One electron on the bare nuclei of C₃H₇NO (SMILES CCCN=O)

The 12 nuclei of C₃H₇NO are fixed by this idealized Z-matrix, in bohr and degrees:
C1
C2 C1 2.85
C3 C2 2.9 C1 111
N4 C3 2.8 C2 110 C1 180
O5 N4 2.35 C3 112 C2 −120
H6 C1 2.05 C2 111 C3 −60
H7 C1 2.05 C2 111 C3 60
H8 C1 2.05 C2 110 C3 180
H9 C2 2.05 C1 109 H6 180
H10 C2 2.05 C1 109 H6 60
H11 C3 2.05 C2 111 C1 −60
H12 C3 2.05 C2 111 C1 60
One nonrelativistic electron in ℝ³ has H = −½Δ − Σ Zᵢ/rᵢ in atomic units. We enclose the deepest levels of this ion, C₃H₇NO³⁹⁺.

Bounds are rounded outwards (lower ones down, upper ones up). Percentages come from the printed numbers.

Near a nucleus Z, the other 11 attract by Φ + U₁ + U₂ + …, where the multipole Uₗ has the angular mean square (Mₗrˡ)²/(2l+1), so M₁ is the field. Its 1s level should be near e = −Z²/2 − Φ. Distances are shown rounded, but all sums use them unrounded.
C1: Φ = 6/2.85 + 6/4.74 + 7/7.20 + 8/8.66 + 3×1/2.05 + 2×1/4.02 + 2×1/5.23 ≈ 7.611, so e ≈ −25.611. The fields, 0.74 from C2, 0.27 from C3, 0.24 from H6, 0.24 from H7 and 7 more, combine to M₁ = 1.11; M₂ = 0.233 and M₃ = 0.200.
C2: Φ = 6/2.85 + 6/2.9 + 7/4.67 + 8/6.32 + 2×1/4.06 + 1/4.04 + 2×1/2.05 + 2×1/4.11 ≈ 9.141, so e ≈ −27.141. The fields, 0.74 from C1, 0.71 from C3, 0.32 from N4, 0.24 from H9 and 7 more, combine to M₁ = 0.854; M₂ = 0.273 and M₃ = 0.223.
C3: Φ = 6/4.74 + 6/2.9 + 7/2.8 + 8/4.28 + 2×1/5.21 + 1/6.52 + 2×1/4.06 + 2×1/2.05 ≈ 9.711, so e ≈ −27.711. The fields, 0.89 from N4, 0.71 from C2, 0.44 from O5, 0.27 from C1 and 7 more, combine to M₁ = 0.871; M₂ = 0.333 and M₃ = 0.246.
N4: Φ = 6/7.20 + 6/4.67 + 6/2.8 + 8/2.35 + 2×1/7.79 + 1/8.70 + 2×1/5.10 + 2×1/3.96 ≈ 8.934, so e ≈ −33.434. The fields, 1.4 from O5, 0.77 from C3, 0.28 from C2, 0.12 from C1 and 7 more, combine to M₁ = 1.45; M₂ = 0.625 and M₃ = 0.325.
O5: Φ = 6/8.66 + 6/6.32 + 6/4.28 + 7/2.35 + 1/8.78 + 1/9.46 + 1/10.2 + 1/7.17 + 1/6.22 + 1/5.59 + 1/4.33 ≈ 7.051, so e ≈ −39.051. The fields, 1.3 from N4, 0.33 from C3, 0.15 from C2, 0.080 from C1 and 7 more, combine to M₁ = 1.86; M₂ = 0.600 and M₃ = 0.231.

Cutting space into disjoint balls and their exterior, with Neumann conditions, lowers every level. For a nucleus alone in a ball of radius d, the slopes of hydrogen's regular s and p solutions at Zd give floors, in units of Z²: O (d = 1) has its first two levels above −0.501×64 and −0.159×64; N (d = 0.8) has its first two levels above −0.503×49 and −0.181×49; C (d = 0.9) has its first two levels above −0.504×36 and −0.183×36; H (d = 0.6) has no level under −2.557. In N4's ball the others attract by at most Σ Z/(distance − 0.8) ≈ 6/6.40 + 6/3.87 + 6/2 + 8/1.55 + 2×1/6.99 + 1/7.90 + 2×1/4.30 + 2×1/3.16, which rounds up to 12.2. The exterior's potential is harmonic, so it is lowest on some ball's surface. For each ball, here are that attraction, the floors under its first two levels, and the floor under the potential on its surface.
ball | others | first | second | surface
C1 | 10.5 | −28.7 | −17.1 | −17.2
C2 | 12.8 | −31.0 | −19.4 | −19.5
C3 | 13.7 | −31.9 | −20.3 | −20.4
N4 | 12.2 | −36.9 | −21.1 | −21.0
O5 | 10.2 | −42.3 | −20.4 | −18.2
H12 (the worst H) | 12.8 | −15.4 | – | −14.5
So at most 5 levels lie under ρ = −21.1, set by N4's second level, and the ground energy is at least −42.3, against −800 for the united atom.

With that count, Temple's lower bound lies about σ²/(−21.1 − e) under the energy of a trial function with variance σ². A plain 1s has σ² ≈ M₁²/Z² + 9M₂²/2Z⁴ + 45M₃²/Z⁶. The factor 1 + Σ Uₗ(1/(lZ²) + r/((l+1)Z)), over l ≤ L, cancels those multipoles and gains about 9M₁²/4Z⁴ + 15M₂²/2Z⁶ + 525M₃²/8Z⁸.
C1: σ² ≈ 1.11²/36 + 0.233²/288 + 0.200²/1037 ≈ 0.034, and with every remainder bounded it is at most 0.035, costing 0.035/4.51 = 0.0078. Polarizing gains 0.0021 + 8.7×10⁻⁶ + 1.6×10⁻⁶, and leaves σ² ≤ 0.00042, 0.00011, 5.7×10⁻⁵ for L = 1, 2, 3.
C2: σ² ≈ 0.854²/36 + 0.273²/288 + 0.223²/1037 ≈ 0.021, and with every remainder bounded it is at most 0.021, costing 0.021/6.04 = 0.0035. Polarizing gains 0.0013 + 1.2×10⁻⁵ + 1.9×10⁻⁶, and leaves σ² ≤ 0.00037, 8.5×10⁻⁵, 2.4×10⁻⁵ for L = 1, 2, 3.
C3: σ² ≈ 0.871²/36 + 0.333²/288 + 0.246²/1037 ≈ 0.022, and with every remainder bounded it is at most 0.022, costing 0.022/6.61 = 0.0033. Polarizing gains 0.0013 + 1.8×10⁻⁵ + 2.4×10⁻⁶, and leaves σ² ≤ 0.00050, 0.00011, 2.6×10⁻⁵ for L = 1, 2, 3.
N4: σ² ≈ 1.45²/49 + 0.625²/534 + 0.325²/2614 ≈ 0.044, and with every remainder bounded it is at most 0.044, costing 0.044/12.3 = 0.0036. Polarizing gains 0.0020 + 2.5×10⁻⁵ + 1.2×10⁻⁶, and leaves σ² ≤ 0.00082, 8.9×10⁻⁵, 3.6×10⁻⁵ for L = 1, 2, 3.
O5: σ² ≈ 1.86²/64 + 0.600²/910 + 0.231²/5825 ≈ 0.054, and with every remainder bounded it is at most 0.055, costing 0.055/18.0 = 0.0031. Polarizing gains 0.0019 + 1.0×10⁻⁵ + 2.1×10⁻⁷, and leaves σ² ≤ 0.00057, 4.4×10⁻⁵, 3.1×10⁻⁵ for L = 1, 2, 3.

Lehmann's method treats the 5 functions together: if (H−λ)(H−ρ) is negative on the span of m of them, m levels lie between λ and ρ. Terms between sites are bounded by Cauchy–Schwarz. This and Ritz's upper bounds take 0.6 s of interval arithmetic. The table has each level's enclosure without polarization, its widths before rounding as L grows, and the best enclosure.
level | near | L=0 | widths at L=1, 2, 3 | best | width/Φ
1 | O5 | [−39.0538, −39.0506] | 3×10⁻⁵, 2×10⁻⁶, 1×10⁻⁶ | [−39.052571, −39.052569] | 3×10⁻⁵%
2 | N4 | [−33.4380, −33.4343] | 7×10⁻⁵, 7×10⁻⁶, 3×10⁻⁶ | [−33.436399, −33.436395] | 4×10⁻⁵%
3 | C3 | [−27.7142, −27.7108] | 8×10⁻⁵, 2×10⁻⁵, 4×10⁻⁶ | [−27.712173, −27.712168] | 5×10⁻⁵%
4 | C2 | [−27.1449, −27.1413] | 6×10⁻⁵, 1×10⁻⁵, 4×10⁻⁶ | [−27.142646, −27.142641] | 5×10⁻⁵%
5 | C1 | [−25.6191, −25.6112] | 9×10⁻⁵, 2×10⁻⁵, 1×10⁻⁵ | [−25.61343, −25.61340] | 0.0004%

The C levels spread over at least 2.09, from C3 up to C1. To more digits C1's e is in [−25.6112406, −25.6112405], so level 5 lies between 0.00215 and 0.00219 below it. The balls' −42.3 was 8.3% too low.